Ground-state bootstrap of three planar rotors with cosine coupling

The angles φⱼ have period 2π, and nⱼ = −i ∂/∂φⱼ has no cut-off. H = n₁² + n₂² + n₃² + V, with
  V = −cos(φ₁ − φ₂) − 6 cos 2φ₂ + cos(φ₂ + φ₃).
Bound the ground energy E₀ on both sides.

Bounds are rounded outwards (lower ones down, upper ones up). Gaps and growth factors come from the printed numbers.

The ground state is invariant under (φ₁, φ₂, φ₃) → (−φ₁, −φ₂, −φ₃), (φ₁, φ₂, φ₃) → (φ₁ + π, φ₂ + π, φ₃ + π) and (φ₁, φ₃) → (−φ₃ + π, −φ₁ + π). For an angle θ, write i[H, θ] = 2κm with [θ, m] = i, and V′ = i[m, V]. The stationarity of m sin tθ is the recursion 2κt⟨m cos tθ m⟩ = ⟨V′ sin tθ⟩ − ½κt³⟨cos tθ⟩. For instance, at t = 1:
  θ = φ₁ − φ₂: κ = 2, m = 0.5n₁ − 0.5n₂, V′ = sin(φ₁ − φ₂) − 6 sin 2φ₂ + 0.5 sin(φ₂ + φ₃)
    ⟨m cos θ m⟩ = (2 + 12⟨cos(φ₁ + φ₂)⟩ − ⟨cos(φ₁ + φ₃)⟩ − 4⟨cos(φ₁ − φ₂)⟩ − 2⟨cos(2φ₁ − 2φ₂)⟩ + ⟨cos(φ₁ − 2φ₂ − φ₃)⟩ − 12⟨cos(φ₁ − 3φ₂)⟩)/16
  θ = 2φ₂: κ = 4, m = 0.5n₂, V′ = −0.5 sin(φ₁ − φ₂) + 6 sin 2φ₂ − 0.5 sin(φ₂ + φ₃)
    ⟨m cos θ m⟩ = (12 + ⟨cos(φ₁ + φ₂)⟩ − 8⟨cos 2φ₂⟩ − ⟨cos(φ₂ − φ₃)⟩ − ⟨cos(φ₁ − 3φ₂)⟩ − 12⟨cos 4φ₂⟩ + ⟨cos(3φ₂ + φ₃)⟩)/32

For a real periodic F, H is the local energy ε = (H exp F)/exp F plus a positive form in the operators ∂ⱼ − ∂ⱼF. Take
  F = 0.2 cos(φ₁ − φ₂) + 0.7 cos 2φ₂ − 0.2 cos(φ₂ + φ₃)
  ∂₁F = −0.2 sin(φ₁ − φ₂)
  ∂₂F = 0.2 sin(φ₁ − φ₂) − 1.4 sin 2φ₂ + 0.2 sin(φ₂ + φ₃)
  ∂₃F = 0.2 sin(φ₂ + φ₃)
  ε = −1.06 − 0.28 cos(φ₁ + φ₂) + 0.04 cos(φ₁ + φ₃) − 0.6 cos(φ₁ − φ₂) − 3.2 cos 2φ₂ + 0.6 cos(φ₂ + φ₃) + 0.28 cos(φ₂ − φ₃) + 0.04 cos(2φ₁ − 2φ₂) − 0.04 cos(φ₁ − 2φ₂ − φ₃) + 0.28 cos(φ₁ − 3φ₂) + 0.98 cos 4φ₂ − 0.28 cos(3φ₂ + φ₃) + 0.04 cos(2φ₂ + 2φ₃)
A sum of squares proves ε ≥ −4.8, so E₀ ≥ −4.8. With more harmonics,
  F = 0.15 cos(φ₁ + φ₂) + 0.32 cos(φ₁ − φ₂) + 0.81 cos 2φ₂ − 0.32 cos(φ₂ + φ₃) − 0.15 cos(φ₂ − φ₃) − 0.02 cos(φ₁ − 3φ₂) − 0.04 cos 4φ₂ + 0.02 cos(3φ₂ + φ₃)
  ε = −1.5788 − 0.228 cos(φ₁ + φ₂) + 0.1285 cos(φ₁ + φ₃) + 0.096 cos(φ₁ − φ₃) − 0.5058 cos(φ₁ − φ₂) − 2.4496 cos 2φ₂ + 0.5058 cos(φ₂ + φ₃) + 0.228 cos(φ₂ − φ₃) + 0.0225 cos(2φ₁ + 2φ₂) + 0.1084 cos(2φ₁ − 2φ₂) + 0.2942 cos(φ₁ + 3φ₂) − 0.0672 cos(φ₁ + 2φ₂ + φ₃) − 0.0225 cos(φ₁ + 2φ₂ − φ₃) − 0.0672 cos(φ₁ − 2φ₂ + φ₃) − 0.1204 cos(φ₁ − 2φ₂ − φ₃) + 0.3424 cos(φ₁ − 3φ₂) + 0.6602 cos 4φ₂ − 0.3424 cos(3φ₂ + φ₃) − 0.2942 cos(3φ₂ − φ₃) + 0.1084 cos(2φ₂ + 2φ₃) + 0.0225 cos(2φ₂ − 2φ₃) − 0.0256 cos(2φ₁ − 4φ₂) − 0.024 cos(φ₁ + 5φ₂) + 0.009 cos(φ₁ + 4φ₂ + φ₃) + 0.009 cos(φ₁ − 4φ₂ + φ₃) + 0.0384 cos(φ₁ − 4φ₂ − φ₃) − 0.1484 cos(φ₁ − 5φ₂) − 0.2592 cos 6φ₂ + 0.1484 cos(5φ₂ + φ₃) + 0.024 cos(5φ₂ − φ₃) − 0.0256 cos(4φ₂ + 2φ₃) + 0.002 cos(2φ₁ − 6φ₂) − 0.0036 cos(φ₁ − 6φ₂ − φ₃) + 0.0096 cos(φ₁ − 7φ₂) + 0.0128 cos 8φ₂ − 0.0096 cos(7φ₂ + φ₃) + 0.002 cos(6φ₂ + 2φ₃)
Now ε ≥ −4.08, so E₀ ≥ −4.08.

At level L, an operator O combines products of up to L of V's exponentials, and of up to L − 1 with one nⱼ. Every state has ⟨O†O⟩ ≥ 0, and the ground state is stationary and has ⟨O†[H, O]⟩ ≥ 0 too. The least and greatest ⟨H⟩ that they allow bound E₀, by exactly checked semidefinite duals. The gap is from the lower bound to the best trial energy, relative to the energy gained from V, −E₀ ≈ 3.49.

L | operators | lower, from ⟨O†O⟩ alone | lower | upper | gap | seconds
1 | 10 | −4.13 | −3.95 | none | 0.13 | 0.1
2 | 46 | −3.569 | −3.522 | −1.60 | 0.0078 | 0.8
3 | 138 | −3.513 | −3.49550 | −3.04 | 2.3×10⁻⁴ | 32

Trial states give E₀ ≤ −3.468 (a product state) and E₀ ≤ −3.49470 (all |nⱼ| ≤ 9). With constraints left out at level 2:

restriction | lower | distance from the best trial energy grows by
no exponential multiplies an nⱼ | −3.63 | ×5.0
⟨O†[H, O]⟩ ≥ 0 only at level 1, stationarity kept | −3.566 | ×2.6
no product of two exponentials | −3.60 | ×3.9
no new operator uses φ₁ − φ₂ or φ₂ + φ₃ | −3.66 | ×6.1
no new operator uses 2φ₂ | −3.78 | ×10

The constraints bound other means too. The last two columns are uncertified.

mean of | certified at level 2, with ⟨H⟩ ≤ the trial energy | an optimum of ⟨O†O⟩ ≥ 0 at level 1 | product state
cos(φ₁ − φ₂) | [0.513, 0.604] | 0.61 | 0.54
cos 2φ₂ | [0.696, 0.723] | 0.72 | 0.72
n₁² | [0.173, 0.263] | 0.17 | 0.21
n₁n₂ | [−0.058, −0.022] | −0.023 | 0 within 10⁻⁴

Second-order perturbation theory gives −5.00, which is provably too low. The harmonic approximation min V + ½Σω, with min V ≈ −8 and ω ≈ 1.36, 1.41, 7.22, gives −3.005, which is provably too high.